A renormalized lower bound for the interacting cluster chain

Each site n ∈ ℤ has a spin ½, with Pauli matrices Xₙ, Yₙ, Zₙ, and

H = Σₙ [−XₙZₙ₊₁Xₙ₊₂ − 0.5 Zₙ − 0.25 ZₙZₙ₊₁].

Bound the ground-state energy per site, e, by consistent marginals that a matrix-product tensor compresses.

Bounds are rounded outwards (lower ones down, upper ones up). Gaps come from the printed numbers.

Take the matrix-product state with A(↑) = [[2, 0], [0, −2]] and A(↓) = [[1, −1], [1, 1]]. On the entries 11, 12, 22 of a symmetric M, its transfer map M → ΣAMAᵀ is [[5, −2, 1], [1, −4, −1], [1, 2, 5]], with leading eigenvalue 6. Contracting with the fixed point [[0.500, 0], [0, 0.500]] (shown rounded) on both sides gives ⟨XₙZₙ₊₁Xₙ₊₂⟩ = 0.8889, ⟨Zₙ⟩ = 0.3333 and ⟨ZₙZₙ₊₁⟩ = 0.1111, so e ≤ −1.0833. Bond dimension χ = 48 gives e ≤ −1.09443. The best product state found has −0.87500, which puts the correlation energy at about 0.21943. Gaps to −1.09443, in brackets below, are fractions of that.

Minimizing the energy over density matrices of a window whose left and right marginals agree gives e ≥ −1.202 on 3 sites (49%), −1.202 on 4 (49%), −1.132 on 5 (17%), −1.132 on 6 (17%), −1.111 on 7 (7.6%) and −1.111 on 8 (7.6%), the last in 14 s.

Beyond six sites, keep only ω = (1⊗W⊗1)ρ(1⊗W⊗1)ᵀ, of side 4χ², where W sends the inner spins to the product of their matrices: ↑↑ → [[4, 0], [0, 4]], ↑↓ → [[2, −2], [−2, −2]], ↓↑ → [[2, 2], [2, −2]], ↓↓ → [[0, −2], [2, 0]], and so on. If R and L multiply in one more spin's matrix on the right and on the left, the next length's ω′ ⪰ 0 has tr_right ω′ = (1⊗R)ω(1⊗R)ᵀ and tr_left ω′ = (L⊗1)ω(L⊗1)ᵀ. The state is also averaged over the rotation by π about z, which the six-site ρ must respect. The true state meets all these conditions whatever the tensor, so each entry below is a lower bound on e. A column ends when it stalls, closes the gap or grows costly.

sites | side of ρ | the tensor above | a χ = 3 tensor with energy −1.0884 | a χ = 4 tensor with energy −1.0925
8 | 256 | −1.111 (7.6%), 0.1 s | −1.111 (7.6%), 0.3 s | −1.111 (7.6%), 2 s
12 | 4096 | −1.1006 (2.8%), 0.2 s | −1.0990 (2.1%), 1 s | −1.0988 (2.0%), 12 s
16 | 65536 | −1.0991 (2.1%), 0.4 s | −1.0968 (1.1%), 2 s | −1.0962 (0.81%), 21 s
24 | 2²⁴ | −1.0988 (2.0%), 0.5 s | −1.0961 (0.76%), 3 s | −1.09538 (0.43%), 35 s
32 | 2³² | −1.0988 (2.0%), 0.6 s | −1.0961 (0.76%), 6 s | not run

Compression leaves a gap of 0.00095 at best in this table, 17 times smaller than the 0.01657 of eight full sites. A random χ = 2 tensor gives −1.110 (7.1%) on 12 sites. Altogether −1.09538 ≤ e ≤ −1.09443. The lower bound comes from the table's entry for 24 sites and χ = 4, and the upper from the state with χ = 48, by separate certificates that are not printed.

uncertified mean | optimum on 24 sites, χ = 4 | a trial state of large χ
XₙZₙ₊₁Xₙ₊₂ | 0.8583 | 0.8648
Zₙ | 0.3745 | 0.3632
ZₙZₙ₊₁ | 0.1992 | 0.1920